CH₃ torsion in 3-methylphenol: the A–E splitting

The CH₃ group of 3-methylphenol (SMILES Cc1cccc(O)c1), with the dihedral C(on the substituted side)–C–O–H near 0°, turns about its C–C bond. In cm⁻¹, on 2π-periodic functions,

H = −5.41 d²/dφ² + V, V = 22(1 − cos 3φ)/2 − 16(1 − cos 6φ)/2.

V was fitted to MP2/def2-TZVP energies along a relaxed scan, and F = 5.41 comes from the reduced moment of inertia; the rounded numbers define H.

H mixes the waves exp(imφ) only within a class of m modulo 3. Let E_A and E_E be the lowest levels for m ≡ 0 and m ≡ 1, and bound δ = E_E − E_A. All claims are about this model, not about experiment.

Bounds, including derived ones and any figure marked "at least", are rounded outwards (lower ones down, upper ones up). Widths and ratios come from the printed numbers.

With c = cos 3φ, V = −5 − 11c + 16c² ≥ −6.9. The positive function exp(bc) has local energy Hψ/ψ = V + 48.69(bc − b²(1 − c²)). At b = 0.1 that is −5.4869 − 6.131c + 16.4869c², least at c = 0.186, so by Barta's inequality both levels are at least −6.06.

In plane waves the diagonal is 5.41m² + 3, and m is coupled to m ± 3 by −5.5 and to m ± 6 by 4. For E_E keep the 3 waves m = −2, 1, 4, whose diagonal entries are 24.64, 8.41, 89.56. The lowest eigenvector of this block is about (0.280, 0.959, 0.050), and gives E_E ≤ 6.5173.

Since V ≥ −6.9 and E_E ≤ 6.6, on the omitted waves H − E_E is at least the diagonal matrix 5.41m² − 13.5, which is 121.75 at m = −5, 251.59 at m = 7, 332.74 at m = −8 and 527.5 at m = 10, and larger beyond. Eliminating them (a Schur complement) therefore takes at most Σₘ H_am H_mb/(5.41m² − 13.5) from the block, as a matrix in a and b. The corners lose 5.5²/121.75 + 4²/332.74 = 0.29655 at m = −2 and 5.5²/251.59 + 4²/527.5 = 0.15057 at m = 4; the off-diagonal entries beside them lose −0.181 and −0.0874, and the diagonal loses 0.195 at m = 1. With 6.4189 subtracted from its diagonal, the lowered block has the positive pivots 17.92, 0.2175, 0.017. So E_E ≥ 6.4189.

Keeping more waves of least |m| in each class gives:

waves | E_A | E_E | δ | width/final δ | time
1 | [1.2, 3.0] | [2.9, 8.5] | [−0.1, 7.3] | 1.6 | 3 ms
3 | [1.750, 1.876] | [6.4189, 6.5173] | [4.54, 4.77] | 0.049 | 8 ms
5 | [1.7560, 1.7573] | [6.4235, 6.4280] | [4.6662, 4.6720] | 0.0012 | 20 ms
7 | [1.756084, 1.756096] | [6.423690, 6.423698] | [4.667594, 4.667614] | 4.3×10⁻⁶ | 30 ms

Barta's bound misses E_A by 7.8, or 1.7 times δ, and the Schur bound overtakes it with 1 wave. The two levels' brackets separate with 3 waves. For 3-methylphenol the splitting is 139.93 to 139.94 GHz, 0.863 of the free rotor's value 5.41 cm⁻¹.

Changing one thing at a time:

change | waves | E_A | δ | lower end/4.667594
CD₃ (F = 2.76) | 7 | [0.85877, 0.85883] | [1.799, 1.800] | 0.385
CT₃ (F = 1.88) | 9 | [0.21706, 0.21707] | [0.9179, 0.9181] | 0.197
cos 6φ term dropped | 5 | [9.7839, 9.7840] | [4.58520, 4.58522] | 0.982
coefficient 22 lowered to 19 | 7 | [0.52702, 0.52704] | [4.830, 4.831] | 1.03
coefficient 22 raised to 25 | 7 | [2.9482, 2.9483] | [4.494, 4.495] | 0.963

Second-order perturbation theory in the coupling 5.5 gives 5.41 − (5.5²/5.41)(1/3 + 1/15 − 2/9) = 4.416 without the term in cos 6φ, which is too low by at least 0.16.

Gaps and ratios use the printed bounds unless stated. Intermediate decimals and uncertified values are each rounded from full precision. The final splitting is the row with 7 waves.